Ground-state bootstrap of coupled anharmonic modes

On the whole of ℝ², with ħ = 1, H = ½(p_x² + p_y²) + V and
  V = −0.5x² + 0.25x⁴ − 2y² + 0.5y⁴ + 0.5xy − 0.5xy² − 0.1y³.
Bound the ground energy E₀ on both sides.

Bounds, including derived ones, are rounded outwards (lower ones down, upper ones up). Widths, growth factors and percentages come from the printed numbers, and keep two significant digits.

The partial derivatives of V are
  V_x = x³ − 0.5y² − x + 0.5y
  V_y = 2y³ − xy − 0.3y² + 0.5x − 4y
Stationarity, ⟨[H, O]⟩ = 0, gives
  O = xp_x: ⟨p_x²⟩ = ⟨x⁴⟩ − 0.5⟨xy²⟩ − ⟨x²⟩ + 0.5⟨xy⟩
  O = yp_y: ⟨p_y²⟩ = 2⟨y⁴⟩ − ⟨xy²⟩ − 0.3⟨y³⟩ + 0.5⟨xy⟩ − 4⟨y²⟩
  O = p_x: ⟨x³⟩ − 0.5⟨y²⟩ − ⟨x⟩ + 0.5⟨y⟩ = 0
  O = p_y: 2⟨y³⟩ − ⟨xy⟩ − 0.3⟨y²⟩ + 0.5⟨x⟩ − 4⟨y⟩ = 0
So E₀ = ⟨ε⟩, with ε = 0.75x⁴ + 1.5y⁴ − 1.25xy² − 0.25y³ − x² + xy − 4y².

Every state has ⟨O†O⟩ ≥ 0, and the ground state also has ⟨O†[H, O]⟩ ≥ 0, as O cannot lower its energy. For O = ∂_x + W, with a polynomial W, these are ⟨P⟩ ≥ 0 and ⟨N⟩ ≥ 0, where
  P = xV_x + W² − W_x, N = ½V_xx − 2WV_x + 0.5|∇W|², and likewise in the other variables.

From below:
  O = ∂_x − 0.4 + 0.3x + 0.4y + 0.6x² − 0.1xy − 0.3y²: P₁ = 1.36x⁴ − 0.12x³y − 0.35x²y² + 0.06xy³ + 0.09y⁴ + 0.36x³ + 0.42x²y − 0.76xy² − 0.24y³ − 1.39x² + 0.82xy + 0.4y² − 1.44x − 0.22y − 0.14
  O = ∂_y + 0.5 + 0.6x + 0.5y − 0.3x² − 0.2xy − 0.2y²: P₂ = 0.09x⁴ + 0.12x³y + 0.16x²y² + 0.08xy³ + 2.04y⁴ − 0.36x³ − 0.54x²y − 1.44xy² − 0.5y³ + 0.06x² + 0.9xy − 3.95y² + 0.8x + 0.9y − 0.25
  ε − 0.5P₁ − 0.5P₂ = 0.025x⁴ + 0.095x²y² − 0.07xy³ + 0.435y⁴ + 0.06x²y − 0.15xy² + 0.12y³ − 0.335x² + 0.14xy − 2.225y² + 0.32x − 0.34y + 0.195
This equals −3 + vᵀGv, where the positive pivots of G's Gaussian elimination show that it is a sum of squares:
  v = (y², xy, x², y, x, 1), G = [0.435, −0.035, 0.0433, 0.06, −0.0712, −1.13; −0.035, 0.0084, 0, −0.0038, 0.0142, 0.0778; 0.0433, 0, 0.025, 0.0158, 0, −0.181; 0.06, −0.0038, 0.0158, 0.035, −0.0078, −0.17; −0.0712, 0.0142, 0, −0.0078, 0.027, 0.16; −1.13, 0.0778, −0.181, −0.17, 0.16, 3.195], pivots ≈ 0.44, 0.0056, 0.019, 0.022, 0.0023, 0.016
Hence E₀ ≥ −3.

From above:
  O = ∂_x + 1.4x + 0.1y: N₃ = −2.8x⁴ − 0.2x³y + 1.4xy² + 0.1y³ + 4.3x² − 1.2xy − 0.1y² + 0.485
  O = ∂_y + 0.1x + y: N₄ = −0.4xy³ − 4y⁴ + 0.2x²y + 2.06xy² + 0.6y³ − 0.1x² − 0.2xy + 11y² − 0.5x − 0.3y − 1.495
  −ε − 0.4N₃ − 0.4N₄ − 0.3V_x = 0.37x⁴ + 0.08x³y + 0.16xy³ + 0.1y⁴ − 0.3x³ − 0.08x²y − 0.134xy² − 0.03y³ − 0.68x² − 0.44xy − 0.21y² + 0.5x − 0.03y + 0.404
This equals −0.5 + vᵀGv:
  v = (y², xy, x², y, x, 1), G = [0.1, 0.08, −0.049, −0.015, −0.04, −0.13; 0.08, 0.098, 0.04, −0.027, −0.067, −0.21; −0.049, 0.04, 0.37, 0.027, −0.15, −0.4; −0.015, −0.027, 0.027, 0.05, −0.01, −0.015; −0.04, −0.067, −0.15, −0.01, 0.12, 0.25; −0.13, −0.21, −0.4, −0.015, 0.25, 0.904], pivots ≈ 0.10, 0.034, 0.16, 0.023, 0.020, 0.066
Hence E₀ ≤ 0.5.

Give weight 1 to x and y and weight 2 to each momentum. Both conditions, for all O up to a total weight, and stationarity, for products of two such O, form a semidefinite program in the moments. Its least and greatest ⟨H⟩ bound E₀, and its duals are checked exactly. The width between the bounds is relative to the zero-point energy, E₀ − min V ≈ 2.75.

constraints | free moments | lower | upper | width | seconds
⟨V⟩ with position moments only | 14 | −4.4376 | none | — | 0.02
weight 2, without ⟨O†[H, O]⟩ ≥ 0 | 11 | −2.79 | none | — | 0.03
weight 2 (8 operators) | 17 | −2.79 | −0.06 | 0.99 | 0.04
weight 3 (16 operators) | 35 | −1.783 | −0.47 | 0.48 | 0.1
weight 4 (30 operators) | 52 | −1.6928 | −0.95 | 0.27 | 0.5
weight 5 (50 operators) | 85 | −1.690532 | −1.668 | 0.0082 | 2
weight 6 (80 operators) | 115 | −1.6904536 | −1.690379 | 2.7×10⁻⁵ | 14
weight 7 (120 operators) | 167 | −1.69045211 | −1.69045181 | 1.1×10⁻⁷ | 90

Trial states give E₀ ≤ −1.655 (Hartree product) and E₀ ≤ −1.6904508 (44 oscillator states a variable). The bootstrap's upper bound passes the first at weight 5.

With constraints left out at weight 5, each bound's distance from the opposite end of the best interval, [−1.69045211, −1.69045181], grows by the factor in brackets:

restriction | lower | upper
momenta appear in no product | −1.767 (×950) | −0.31 (×61)
no O above weight 2 mixes variables | −1.69103 (×7.2) | −0.95 (×33)
⟨O†O⟩ only without momenta | −1.6943 (×48) | −0.97 (×32)
⟨O†O⟩ only to weight 4 | −1.6917 (×16) | −1.04 (×29)
no O of weight 5 acts on y | −1.6923 (×23) | −0.96 (×33)

The same constraints bound other means. The further columns are uncertified.

mean of | certified at weight 5 | a loose optimum at weight 2, without ⟨O†[H, O]⟩ ≥ 0 | Hartree product state
x | [1.273, 1.299] | 0.51 | 1.31
y | [−1.448, −1.361] | −0.064 | −1.46
x² | [1.914, 1.951] | 1.62 | 1.97
y² | [2.277, 2.294] | 2.42 | 2.30
xy | [−1.922, −1.837] | −1.25 | −1.91
x⁴ | [5.36, 5.50] | 3.48 | 5.51
p_x² | [1.019, 1.037] | 0.48 | 1.07

The variance of x is at least 0.226, so the dipole sum rule makes its polarizability at least 4 × 0.226² ≥ 0.204. A Gaussian with variances 0.22 and 0.16, centred at (1.3, −1.5), gives E₀ ≤ −1.5998, above the best upper bound by 3.3% of the zero-point energy. The harmonic approximation min V + ½Σω, with min V ≈ −4.438 and ω ≈ 2.35, 3.57, gives −1.478, which is provably too high.